One electron on the bare nuclei of C₃H₄N₂O (SMILES N#CCC(N)=O)

The 10 nuclei of C₃H₄N₂O are fixed by this idealized Z-matrix, in bohr and degrees:
N1
C2 N1 2.2
C3 C2 2.75 N1 180
C4 C3 2.85 C2 110
N5 C4 2.6 C3 116 C2 90
O6 C4 2.3 C3 123 C2 −90
H7 C3 2.05 C2 111 C4 120
H8 C3 2.05 C2 111 C4 −120
H9 N5 1.9 C4 116 C3 −175
H10 N5 1.9 C4 122 C3 −20
One nonrelativistic electron in ℝ³ has H = −½Δ − Σ Zᵢ/rᵢ in atomic units. We enclose the deepest levels of this ion, C₃H₄N₂O⁴³⁺.

Bounds are rounded outwards (lower ones down, upper ones up). Percentages come from the printed numbers.

Near a nucleus Z, the other 9 attract by Φ + U₁ + U₂ + …, where the multipole Uₗ has the angular mean square (Mₗrˡ)²/(2l+1), so M₁ is the field. Its 1s level should be near e = −Z²/2 − Φ. Distances are shown rounded, but all sums use them unrounded.
N1: Φ = 6/2.2 + 6/4.95 + 6/6.50 + 7/7.71 + 8/7.68 + 2×1/5.998 + 1/9.12 + 1/7.40 ≈ 7.391, so e ≈ −31.891. The fields, 1.2 from C2, 0.24 from C3, 0.14 from C4, 0.14 from O6 and 5 more, combine to M₁ = 1.91; M₂ = 0.657 and M₃ = 0.270.
C2: Φ = 7/2.2 + 6/2.75 + 6/4.59 + 7/6.04 + 8/5.99 + 2×1/3.98 + 1/7.61 + 1/5.96 ≈ 9.970, so e ≈ −27.970. The fields, 1.4 from N1, 0.79 from C3, 0.29 from C4, 0.22 from O6 and 5 more, combine to M₁ = 0.427; M₂ = 1.02 and M₃ = 0.193.
C3: Φ = 7/4.95 + 6/2.75 + 6/2.85 + 7/4.62 + 8/4.53 + 2×1/2.05 + 1/6.33 + 1/4.998 ≈ 10.313, so e ≈ −28.313. The fields, 0.79 from C2, 0.74 from C4, 0.39 from O6, 0.33 from N5 and 5 more, combine to M₁ = 1.19; M₂ = 0.264 and M₃ = 0.256.
C4: Φ = 7/6.50 + 6/4.59 + 6/2.85 + 7/2.6 + 8/2.3 + 2×1/4.002 + 1/3.83 + 1/3.95 ≈ 11.674, so e ≈ −29.674. The fields, 1.5 from O6, 1.0 from N5, 0.74 from C3, 0.29 from C2 and 5 more, combine to M₁ = 0.374; M₂ = 0.741 and M₃ = 0.441.
N5: Φ = 7/7.71 + 6/6.04 + 6/4.62 + 6/2.6 + 8/4.27 + 1/4.80 + 1/6.20 + 2×1/1.9 ≈ 8.805, so e ≈ −33.305. The fields, 0.89 from C4, 0.44 from O6, 0.28 from C3, 0.28 from H9 and 5 more, combine to M₁ = 1.50; M₂ = 0.468 and M₃ = 0.230.
O6: Φ = 7/7.68 + 6/5.99 + 6/4.53 + 6/2.3 + 7/4.27 + 1/6.04 + 1/4.87 + 1/4.63 + 1/5.95 ≈ 8.242, so e ≈ −40.242. The fields, 1.1 from C4, 0.38 from N5, 0.29 from C3, 0.17 from C2 and 5 more, combine to M₁ = 2.01; M₂ = 0.603 and M₃ = 0.223.

Cutting space into disjoint balls and their exterior, with Neumann conditions, lowers every level. For a nucleus alone in a ball of radius d, the slopes of hydrogen's regular s and p solutions at Zd give floors, in units of Z²: O (d = 1) has its first two levels above −0.501×64 and −0.159×64; N (d = 0.8) has its first two levels above −0.503×49 and −0.181×49; C (d = 0.8) has its first two levels above −0.509×36 and −0.193×36; H (d = 0.5) has no level under −3.056. In C4's ball the others attract by at most Σ Z/(distance − 0.8) ≈ 7/5.70 + 6/3.79 + 6/2.05 + 7/1.8 + 8/1.5 + 2×1/3.20 + 1/3.03 + 1/3.15, which rounds up to 16.3. The exterior's potential is harmonic, so it is lowest on some ball's surface. For each ball, here are that attraction, the floors under its first two levels, and the floor under the potential on its surface.
ball | others | first | second | surface
N1 | 9.7 | −34.4 | −18.6 | −18.5
C2 | 13.6 | −32.0 | −20.6 | −21.1
C3 | 13.7 | −32.1 | −20.7 | −21.2
C4 | 16.3 | −34.7 | −23.3 | −23.8
N5 | 11.7 | −36.4 | −20.6 | −20.5
O6 | 11.7 | −43.8 | −21.9 | −19.7
H7 (the worst H) | 12.5 | −15.6 | – | −14.5
So at most 6 levels lie under ρ = −23.8, set by C4's surface, and the ground energy is at least −43.8, against −968 for the united atom.

With that count, Temple's lower bound lies about σ²/(−23.8 − e) under the energy of a trial function with variance σ². A plain 1s has σ² ≈ M₁²/Z² + 9M₂²/2Z⁴ + 45M₃²/Z⁶. The factor 1 + Σ Uₗ(1/(lZ²) + r/((l+1)Z)), over l ≤ L, cancels those multipoles and gains about 9M₁²/4Z⁴ + 15M₂²/2Z⁶ + 525M₃²/8Z⁸.
N1: σ² ≈ 1.91²/49 + 0.657²/534 + 0.270²/2614 ≈ 0.075, and with every remainder bounded it is at most 0.076, costing 0.076/8.09 = 0.0094. Polarizing gains 0.0034 + 2.8×10⁻⁵ + 8.3×10⁻⁷, and leaves σ² ≤ 0.0014, 0.00016, 0.00011 for L = 1, 2, 3.
C2: σ² ≈ 0.427²/36 + 1.02²/288 + 0.193²/1037 ≈ 0.0087, and with every remainder bounded it is at most 0.0090, costing 0.0090/4.17 = 0.0022. Polarizing gains 0.00032 + 0.00017 + 1.5×10⁻⁶, and leaves σ² ≤ 0.0038, 9.4×10⁻⁵, 4.8×10⁻⁵ for L = 1, 2, 3.
C3: σ² ≈ 1.19²/36 + 0.264²/288 + 0.256²/1037 ≈ 0.040, and with every remainder bounded it is at most 0.041, costing 0.041/4.51 = 0.0091. Polarizing gains 0.0025 + 1.1×10⁻⁵ + 2.6×10⁻⁶, and leaves σ² ≤ 0.00041, 0.00015, 6.5×10⁻⁵ for L = 1, 2, 3.
C4: σ² ≈ 0.374²/36 + 0.741²/288 + 0.441²/1037 ≈ 0.0060, and with every remainder bounded it is at most 0.0062, costing 0.0062/5.87 = 0.0011. Polarizing gains 0.00024 + 8.8×10⁻⁵ + 7.6×10⁻⁶, and leaves σ² ≤ 0.0023, 0.00026, 3.0×10⁻⁵ for L = 1, 2, 3.
N5: σ² ≈ 1.50²/49 + 0.468²/534 + 0.230²/2614 ≈ 0.046, and with every remainder bounded it is at most 0.047, costing 0.047/9.51 = 0.0049. Polarizing gains 0.0021 + 1.4×10⁻⁵ + 6.0×10⁻⁷, and leaves σ² ≤ 0.00062, 7.0×10⁻⁵, 4.3×10⁻⁵ for L = 1, 2, 3.
O6: σ² ≈ 2.01²/64 + 0.603²/910 + 0.223²/5825 ≈ 0.064, and with every remainder bounded it is at most 0.064, costing 0.064/16.4 = 0.0039. Polarizing gains 0.0022 + 1.0×10⁻⁵ + 1.9×10⁻⁷, and leaves σ² ≤ 0.00061, 5.4×10⁻⁵, 4.1×10⁻⁵ for L = 1, 2, 3.

Lehmann's method treats the 6 functions together: if (H−λ)(H−ρ) is negative on the span of m of them, m levels lie between λ and ρ. Terms between sites are bounded by Cauchy–Schwarz. This and Ritz's upper bounds take 0.8 s of interval arithmetic. The table has each level's enclosure without polarization, its widths before rounding as L grows, and the best enclosure.
level | near | L=0 | widths at L=1, 2, 3 | best | width/Φ
1 | O6 | [−40.2458, −40.2418] | 4×10⁻⁵, 3×10⁻⁶, 2×10⁻⁶ | [−40.244109, −40.244106] | 4×10⁻⁵%
2 | N5 | [−33.3095, −33.3045] | 6×10⁻⁵, 7×10⁻⁶, 4×10⁻⁶ | [−33.306651, −33.306646] | 6×10⁻⁵%
3 | N1 | [−31.9001, −31.8907] | 0.0002, 2×10⁻⁵, 1×10⁻⁵ | [−31.89421, −31.89419] | 0.0003%
4 | C4 | [−29.6751, −29.6739] | 0.0004, 5×10⁻⁵, 6×10⁻⁶ | [−29.674315, −29.674308] | 6×10⁻⁵%
5 | C3 | [−28.3223, −28.3133] | 9×10⁻⁵, 3×10⁻⁵, 1×10⁻⁵ | [−28.31585, −28.31582] | 0.0003%
6 | C2 | [−27.9719, −27.9697] | 0.0009, 3×10⁻⁵, 2×10⁻⁵ | [−27.97024, −27.97021] | 0.0003%

The N levels spread over at least 1.41, from N5 up to N1. The C levels spread over at least 1.70, from C4 up to C2. To more digits N1's e is in [−31.8907312, −31.8907311], so level 3 lies between 0.00345 and 0.00348 below it. The balls' −43.8 was 8.8% too low.